Order of two Bloch levels at W in a face-centred cubic lattice with space group Fm3̄m

A particle in the infinite continuum has H = −∇² + V, with

V = −4 C₁
C₁ = cos x cos y cos z

Lengths are in units of a/2π and energies of (2πħ/a)²/2m, for a cube of side a. Reciprocal vectors G = (h, j, l) have integer entries that are all even or all odd, and |G|² = h² + j² + l².

At Bloch vectors ±k, with k = (1, 1/2, 0), sector A is even under (x, y, z) → (−x, y, z), and odd under (−z, y, −x) and (x, −y, z). Sector B is even under (x, −y, z) and (x, y, −z), and odd under (−x, y, z). Bound their lowest levels, E_A and E_B, and Δ = E_B − E_A.

Bounds are rounded outwards (lower ones down, upper ones up). Percentages, and bounds on Δ for this V, come from the printed numbers.

Term by term, V ≥ v = −(4×1) = −4.

Sector A has symmetrized waves of kinetic energy 1.25, 3.25, 5.25, …, of which six are needed.

function | kinetic energy t | mean square
f₁ = cos x sin(y/2) − sin(y/2) cos z | 1.25 | 1/2
f₂ = cos x sin(3y/2) − sin(3y/2) cos z | 3.25 | 1/2
f₃ = cos 2x sin(y/2) cos z − cos x sin(y/2) cos 2z | 5.25 | 1/4
f₄ = cos 2x sin(3y/2) cos z − cos x sin(3y/2) cos 2z | 7.25 | 1/4
f₅ = cos x sin(5y/2) − sin(5y/2) cos z | 7.25 | 1/2
f₆ = cos 2x sin(5y/2) cos z − cos x sin(5y/2) cos 2z | 11.25 | 1/4

C₁f₁ = (1/4) f₁ − (1/4) f₂ − (1/4) f₃ + (1/4) f₄
Vf₁ = −f₁ + f₂ + f₃ − f₄
C₁f₂ = −(1/4) f₁ + (1/4) f₃ − (1/4) f₅ + (1/4) f₆
Vf₂ = f₁ − f₃ + f₅ − f₆

So f₁ has energy θ = 1.25 − 1 = 0.25, and squared couplings (after normalization) w₂ = 1² = 1, w₃ = 1²/2 = 0.5 and w₄ = 1²/2 = 0.5. Orthogonal to f₁ and f₂, H ≥ t + v ≥ 5.25 − 4 = 1.25. So E = −0.64 is a lower bound if the Schur complement of H − E on f₁ and f₂ is nonnegative. Each other function lowers that by at most the product of its couplings over t + v − E, which leaves 1/2 × [[a, b], [b, c]], with
a = 0.89 − 0.5/1.89 − 0.5/3.89 ≥ 0.496
c = 3.89 − 0.5/1.89 − 1/3.89 − 0.5/7.89 ≥ 3.305
|b| = |1 + 0.5/1.89| ≤ 1.265
As a > 0 and ac ≥ b², E_A ≥ −0.64. From above, f₁ + u f₂ has energy (0.25 + 2 u + 3.25 u²)/(1 + u²), and u = −0.3 gives E_A ≤ −0.05.

Sector B starts at t = 1.25, 3.25, 5.25, …, of which ten are needed.

function | t | mean square
g₁ = sin x cos(y/2) | 1.25 | 1/4
g₂ = sin x cos(3y/2) | 3.25 | 1/4
g₃ = sin 2x cos(y/2) cos z | 5.25 | 1/8
g₄ = sin x cos(y/2) cos 2z | 5.25 | 1/8
g₅ = sin 2x cos(3y/2) cos z | 7.25 | 1/8
g₆ = sin x cos(3y/2) cos 2z | 7.25 | 1/8
g₇ = sin 3x cos(y/2) | 9.25 | 1/4
g₈ = sin 3x cos(3y/2) | 11.25 | 1/4
g₉ = sin 3x cos(y/2) cos 2z | 13.25 | 1/8
g₁₀ = sin 3x cos(3y/2) cos 2z | 15.25 | 1/8

C₁g₁ = (1/4) g₃ + (1/4) g₅
Vg₁ = −g₃ − g₅
C₁g₃ = (1/8) g₁ + (1/8) g₂ + (1/8) g₄ + (1/8) g₆ + (1/8) g₇ + (1/8) g₈ + (1/8) g₉ + (1/8) g₁₀
Vg₃ = −0.5 g₁ − 0.5 g₂ − 0.5 g₄ − 0.5 g₆ − 0.5 g₇ − 0.5 g₈ − 0.5 g₉ − 0.5 g₁₀

Here θ = 1.25, and w₃ = 1²/2 = 0.5 and w₅ = 1²/2 = 0.5. Keeping g₁ and g₃, with E = −0.85 below 3.25 − 4:
a = 2.1 − 0.5/4.1 ≥ 1.978
c = 3.05 − 0.25/0.1 − 0.125/2.1 − 0.125/4.1 − 0.25/6.1 − 0.25/8.1 − 0.125/10.1 − 0.125/12.1 ≥ 0.365
b = −0.5
As a > 0 and ac ≥ b², E_B ≥ −0.85. From above, g₁ + u g₃ has energy (1.25 − u + 2.625 u²)/(1 + 0.5 u²), and u = 0.24 gives E_B ≤ 1.13.

So far −0.8 ≤ Δ ≤ 1.77, which leaves the order open. Now let P project on a sector's n functions of least kinetic energy, listed above or not. Ritz's upper bound ignores the rest. Schur's lower bound keeps the couplings to them, but lowers V to −4 among them. Aronszajn's lowers W = V + 4 ≥ 0 to WP(PWP)⁻¹PW, and also bounds the second level, which Temple's inequality needs.

sector | n | Ritz (upper) | Schur | Aronszajn | Temple | (upper − best lower)/splitting | time
A | 1 | 0.25 | −1.46 | −1.18 | −14.60 | 106% | 4 ms
A | 3 | −0.21 | −0.41 | −0.39 | −0.49 | 13% | 4 ms
A | 8 | −0.3179 | −0.3228 | −0.3225 | −0.3326 | 0.34% | 4 ms
A | 18 | −0.321680 | −0.321711 | −0.321710 | −0.321867 | 0.0022% | 4 ms
A | 41 | −0.32170687 | −0.32170690 | −0.32170690 | −0.32170704 | 2.2×10⁻⁶% | 6 ms
B | 1 | 1.25 | −0.76 | −0.76 | no bound | 149% | 3 ms
B | 4 | 1.12 | 0.89 | 0.91 | 0.79 | 16% | 3 ms
B | 11 | 1.0288 | 1.0238 | 1.0240 | 1.0051 | 0.36% | 4 ms
B | 25 | 1.025182 | 1.025157 | 1.025158 | 1.024931 | 0.0018% | 5 ms

Hence 1.34686487 ≤ Δ ≤ 1.34688890, and A is lower. Among all the levels at this k (uncertified), E_A is band 1 and E_B is shared by bands 2 and 3.

First-order perturbation theory gives Δ = 1. Second order gives 0.25 − 1/2 − 0.5/4 − 0.5/6 ≈ −0.4583 for A, which is provably too low, by about 10% of |Δ|. For B it gives 1.25 − 0.5/4 − 0.5/6 ≈ 1.0417, which is provably too high, by about 1.2% of |Δ|.

With λV in place of V, the two unrounded second-order sums predict Δ ≈ λ + 0.5 λ².

λ | predicted | certified Δ
−1 | −0.500 | [−0.450, −0.449]
0.25 | 0.281 | [0.279, 0.280]
0.5 | 0.625 | [0.606, 0.607]
1 | 1.50 | [1.34, 1.35]
2 | 4.00 | [2.80, 2.81]
4 | 12.0 | [4.74, 4.75]